Bottom of the lowest band, from local energies, in a tetragonal lattice with space group P4/mmm

A particle in the infinite continuum has H = −∇² + V, where

V = −0.4 C₁ − 0.4 C₂
C₁ = cos z
C₂ = cos x cos z + cos y cos z

The coordinates are the phases bᵢ·r of the cell's reciprocal basis, so ∇² = ∂x² + ∂y² + 0.75∂z², with energies in units of ħ²b₁²/2m. Reciprocal vectors G = (h, j, l) have integer entries, and |G|² = h² + j² + 0.75l². Bound the least energy E₀, which is measured from V's mean.

Bounds are rounded outwards (lower ones down, upper ones up). Percentages come from the printed numbers.

Term by term, V ≥ v = −(0.4×1 + 0.4×2) = −1.2. To improve on E₀ ≥ −1.2, write H = (∇ + ∇S)†·(∇ + ∇S) + ε, with S real and periodic. Here ε = V + ∇²S − |∇S|² is the local energy of exp(−S). The first term is nonnegative and annihilates exp(−S), so min ε ≤ E₀ ≤ max ε (Barta).

Build S from C₁ and C₂. Each symmetrized wave C below has −∇²C = tC, so its coefficient in ∇Cᵢ·∇Cⱼ is that in CᵢCⱼ times (tᵢ + tⱼ − t)/2.

wave | t | size at most
C₁ | 0.75 | 1
C₂ | 1.75 | 2
C₃ = cos x + cos y | 1 | 2
C₄ = cos x cos y | 2 | 1
C₅ = cos 2z | 3 | 1
C₆ = cos 2x + cos 2y | 4 | 2
C₇ = cos x cos 2z + cos y cos 2z | 4 | 2
C₈ = cos x cos y cos 2z | 5 | 1
C₉ = cos 2x cos 2z + cos 2y cos 2z | 7 | 2

C₁² = 1/2 + (1/2) C₅, so |∇C₁|² = 3/8 − (3/8) C₅
C₁C₂ = (1/2) C₃ + (1/2) C₇, so ∇C₁·∇C₂ = (3/8) C₃ − (3/8) C₇
C₂² = 1/2 + C₄ + (1/2) C₅ + (1/4) C₆ + C₈ + (1/4) C₉, so |∇C₂|² = 7/8 + (3/4) C₄ + (1/8) C₅ − (1/16) C₆ − (3/4) C₈ − (7/16) C₉

For S = s₁C₁ + s₂C₂, ε has mean −0.375 s₁² − 0.875 s₂², and its terms include C₁ times −0.4 − 0.75 s₁ and C₂ times −0.4 − 1.75 s₂.

The coefficients −8/15 and −8/35 would make ∇²S cancel V. Tuned for a term-by-term estimate, S = −0.13 C₁ − 0.23 C₂ gives
ε = −0.052625 − 0.3025 C₁ + 0.0025 C₂ − 0.022425 C₃ − 0.039675 C₄ − 0.000275 C₅ + 0.00330625 C₆ + 0.022425 C₇ + 0.039675 C₈ + 0.02314375 C₉.
The waves add up to at most 0.5298 in size, so E₀ ≥ −0.583.

Tuned for the true minimum, S = −0.18 C₁ − 0.22 C₂ gives
ε = −0.0545 − 0.265 C₁ − 0.015 C₂ − 0.0297 C₃ − 0.0363 C₄ + 0.0061 C₅ + 0.003025 C₆ + 0.0297 C₇ + 0.0363 C₈ + 0.021175 C₉.
At (π/2, π/2, 0), ε ≈ −0.362, and subdivision proves −0.365 ≤ ε ≤ 0.30 everywhere.

Since min ε is concave in S, it can be maximized numerically, and then proved by subdivision. The listed waves join S in order of their terms' sizes in the last ε above. The shortfall is measured from the upper end of −0.155856 ≤ E₀ ≤ −0.155855, which Ritz's method and a Schur complement give in 844 fully symmetric functions (the ground state is positive, so it has that symmetry).

waves in S | rounded coefficients of C₁, C₂ | E₀ ≥ | relative shortfall | time
C₁ and C₂ | −0.18, −0.22 | −0.365 | 134% | 55 ms
+ C₃, C₇ | −0.40, −0.19 | −0.239 | 53% | 80 ms
+ C₄, C₈, C₉ | −0.45, −0.20 | −0.212 | 36% | 1.4 s
+ C₅, C₆ | −0.45, −0.20 | −0.188 | 21% | 0.6 s
+ 9 more from the previous row's ε | −0.52, −0.21 | −0.1624 | 4.2% | 0.6 s
+ 18 more from the previous row's ε | −0.53, −0.21 | −0.15661 | 0.48% | 1.4 s

Second-order perturbation theory gives −0.4²×(1/2)/0.75 − 0.4²×(1/2)/1.75 ≈ −0.1524, which is provably too high, by about 2.2% of |E₀|.

Scale V by λ, and compare the first row's bound and relative shortfall with those of the Schur complement on the 4 functions of least t, which lowers λV among the rest to a floor proved afresh for each λ. Barta's bounds use the unrounded coefficients.

λ | E₀ at most | floor of λV | rounded coefficients in S | Barta | Schur
0.25 | −0.0095456 | −0.3 | −0.097, −0.060 | −0.03753 (293%) | −0.0095490 (0.036%)
1 | −0.155855 | −1.2 | −0.18, −0.22 | −0.365 (134%) | −0.1603 (2.9%)
4 | −2.01 | −4.8 | −0.22, −0.65 | −2.54 (26%) | −3.33 (66%)
16 | −13.24 | −19.2 | −0.22, −1.5 | −13.87 (4.8%) | −20.0 (51%)

Barta's bound is the higher only at λ = 4 and 16.